A correlation in the Ising model with three-spin terms on the ruby lattice

The infinite ruby lattice has sites A to F in each cell (x,y). The bonds are A–B, A–C, A–D(−1,0), A–E(0,−1), B–C, B–D, B–F(0,−1), C–E, C–F(−1,0), D–E, D–F, E–F and their translates, where a bare letter means cell 0. Each site has a spin + or −, and δᵢⱼ is 1 for equal spins and 0 otherwise. Likewise uᵢ = 1 marks a + spin, and tᵢⱼₖ = 1 three spins whose product is +. The Boltzmann weight has a factor (2/3)^δᵢⱼ for each bond and (4/3)^(tᵢⱼₖ) for each triangle of bonds. Bound ⟨δᵢⱼ⟩ on sites C and F(−1,0), averaged over the lattice's symmetries, in any periodic Gibbs state.

Bounds are rounded outwards (lower ones down, upper ones up), and the gaps between them come from the printed numbers.

Averaging over lattice symmetries keeps a state Gibbs. In a Gibbs state any finite set of free sites has Boltzmann probabilities given its boundary (the Dobrushin–Lanford–Ruelle equations), but the boundary's distribution is unknown. So any quantity's average lies between its least and greatest conditional mean, and terms that average to zero by symmetry may be added to it first. The tables give these conditional means, with one boundary state for each distinct row of means, and in each ⟨X⟩ is the wanted average.

Let site 0 = A be free, with the boundary 1 = B, 2 = C, 3 = D(−1,0), 4 = E(0,−1). Take X = (δ₀₃ + δ₀₄)/2, Y = (δ₀₁ + δ₀₂)/2 and V = δ₁₂. By symmetry ⟨Y⟩ = ⟨V⟩.
boundary | odds +:− | X | Y | V | X − (1/11)(Y − V) | X + (1/14)(Y − V)
++++ | 64:243 | 64/307 | 64/307 | 1 | 0.280 | 0.152
+++− | 16:27 | 1/2 | 16/43 | 1 | 0.557 | 0.455
++−− | 4:3 | 3/7 | 4/7 | 1 | 0.468 | 0.398
+−++ | 1:3 | 1/4 | 1/2 | 0 | 9/44 | 0.286
+−+− | 3:4 | 1/2 | 1/2 | 0 | 0.455 | 15/28
+−−− | 27:16 | 16/43 | 1/2 | 0 | 0.327 | 0.408
−−++ | 4:3 | 4/7 | 3/7 | 1 | 0.623 | 0.531
−−+− | 3:1 | 1/2 | 1/4 | 1 | 0.568 | 0.446
−−−− | 27:4 | 4/31 | 4/31 | 1 | 0.208 | 0.067
X − (1/11)(Y − V) is least at +−++, so ⟨X⟩ ≥ 9/44. X + (1/14)(Y − V) is greatest at +−+−, so ⟨X⟩ ≤ 15/28.

Let sites 0 = D(−1,0) and 1 = A be free, with the boundary 2 = B(−1,0), 3 = E(−1,0), 4 = F(−1,0), 5 = B, 6 = C, 7 = E(0,−1). Take X = δ₀₁, Y = (δ₀₂ + δ₁₇)/2 and V = δ₄₆. By symmetry ⟨X⟩ = ⟨Y⟩ and ⟨X⟩ = ⟨V⟩.
boundary | odds ++:+−:−+:−− | X | Y | V | X + (6/23)(X − Y) + (1/62)(X − V) | X − (2/7)(X − Y) + (1/19)(X − V)
++++++ | 1024:3888:3888:6561 | 0.4938 | 0.3198 | 1 | 0.531 | 0.417
+++++− | 256:432:972:729 | 0.412 | 0.387 | 1 | 0.409 | 0.374
++++−+ | 64:192:243:324 | 388/823 | 0.342 | 0 | 0.513 | 0.459
++++−− | 192:256:729:432 | 0.388 | 0.353 | 0 | 0.403 | 0.398
+++−++ | 64:192:243:324 | 388/823 | 0.342 | 1 | 0.497 | 0.407
+++−+− | 192:256:729:432 | 0.388 | 0.353 | 1 | 0.387 | 0.346
+++−−+ | 64:48:243:81 | 145/436 | 419/872 | 0 | 0.299 | 0.392
+++−−− | 192:64:729:108 | 0.274 | 0.196 | 0 | 0.299 | 0.266
++−++− | 16:27:48:36 | 52/127 | 53/127 | 0 | 0.414 | 0.433
++−+−+ | 1:3:3:4 | 5/11 | 4/11 | 1 | 0.469 | 0.400
++−+−− | 9:12:27:16 | 25/64 | 49/128 | 1 | 0.383 | 0.356
++−−++ | 1:3:3:4 | 5/11 | 4/11 | 0 | 0.486 | 0.452
++−−+− | 9:12:27:16 | 25/64 | 49/128 | 0 | 0.399 | 0.409
++−−−+ | 4:3:12:4 | 8/23 | 1/2 | 1 | 0.2976 | 0.357
++−−−− | 9:3:27:4 | 13/43 | 19/86 | 1 | 0.312 | 0.242
+−+++− | 16:27:48:36 | 52/127 | 53/127 | 1 | 0.398 | 0.381
+−+−−+ | 4:3:12:4 | 8/23 | 1/2 | 0 | 0.314 | 0.410
+−+−−− | 9:3:27:4 | 13/43 | 19/86 | 0 | 0.328 | 0.295
+−−++− | 16:27:12:9 | 25/64 | 79/128 | 0 | 0.338 | 0.476
+−−+−− | 36:48:27:16 | 52/127 | 74/127 | 1 | 0.355 | 0.428
+−−−+− | 36:48:27:16 | 52/127 | 74/127 | 0 | 0.371 | 0.4805
+−−−−+ | 4:3:3:1 | 5/11 | 7/11 | 1 | 0.398 | 0.478
+−−−−− | 36:12:27:4 | 40/79 | 32/79 | 1 | 0.525 | 0.451
−++++− | 64:108:108:81 | 145/361 | 189/361 | 1 | 0.360 | 0.405
−+++−− | 48:64:81:48 | 96/241 | 1/2 | 0 | 0.378 | 0.448
−++−+− | 48:64:81:48 | 96/241 | 1/2 | 1 | 0.362 | 0.396
−++−−− | 48:16:81:12 | 60/157 | 121/314 | 0 | 0.387 | 0.403
−+−+−− | 81:108:108:64 | 145/361 | 172/361 | 1 | 0.373 | 0.392
−+−−+− | 81:108:108:64 | 145/361 | 172/361 | 0 | 0.389 | 0.444
−+−−−− | 81:27:108:16 | 97/232 | 167/464 | 1 | 0.424 | 0.371
−−+−−− | 81:27:108:16 | 97/232 | 167/464 | 0 | 0.440 | 0.423
−−−−−− | 81:27:27:4 | 85/139 | 31/139 | 1 | 0.707 | 0.480
X + (6/23)(X − Y) + (1/62)(X − V) is least at ++−−−+, so ⟨X⟩ ≥ 0.2976. X − (2/7)(X − Y) + (1/19)(X − V) is greatest at +−−−+−, so ⟨X⟩ ≤ 0.4805.

Using every such identity gives a linear program for the boundary states' probabilities. Each row below adds one set of free sites, which replaces any that it contains. Gaps are relative to |⟨δᵢⱼ⟩ − 1/2|, the distance from random states, which is 0.102 at the last row's midpoint.
region added | unknowns | ⟨δᵢⱼ⟩ ≥ | ⟨δᵢⱼ⟩ ≤ | gap | time
each single site | 10 | 0.256 | 0.501 | 240% | <0.01 s
A, B | 20 | 0.300 | 0.498 | 194% | <0.01 s
D(−1,0), A | 56 | 0.360 | 0.437 | 75% | 0.01 s
E(0,−1), A, B | 64 | 0.366 | 0.427 | 60% | 0.02 s
A, B, C | 80 | 0.370 | 0.427 | 56% | 0.03 s
E(0,−1), F(0,−1), A, B | 40 | 0.370 | 0.427 | 56% | 0.01 s
D(−1,0), F(−1,0), A, B, C | 72 | 0.378 | 0.419 | 40% | 0.02 s
B(−1,0), C(−1,0), D(−1,0), E(−1,0), A, C | 328 | 0.3947 | 0.4008 | 6.0% | 0.5 s
B(−1,0), C(−1,0), D(−1,0), E(−1,0), F(−1,0), A, C | 136 | 0.3947 | 0.4008 | 6.0% | 0.2 s
B(0,−1), C(0,−1), D(0,−1), E(0,−1), F(0,−1), A(1,−1), A, B | 512 | 0.3954 | 0.4005 | 5.0% | 5 s

In row 7, the range is [0.364, 0.448] from one region and its own symmetries alone, [0.369, 0.427] with identities between single sites and [0.377, 0.419] with those between pairs. The largest shifts, in total variation, that each neighbour alone can cause in a site's distribution sum to as much as 2×9/28 + 2×60/301 ≈ 1.04, so Dobrushin's criterion does not apply. With the weight (2/3)^(δᵢⱼ) changed to w^(δᵢⱼ), row 7 gives [0.143, 0.355] at w = 1/3, [0.272, 0.383] at w = 1/2, [0.437, 0.451] at w = 4/5 and [0.464, 0.469] at w = 7/8.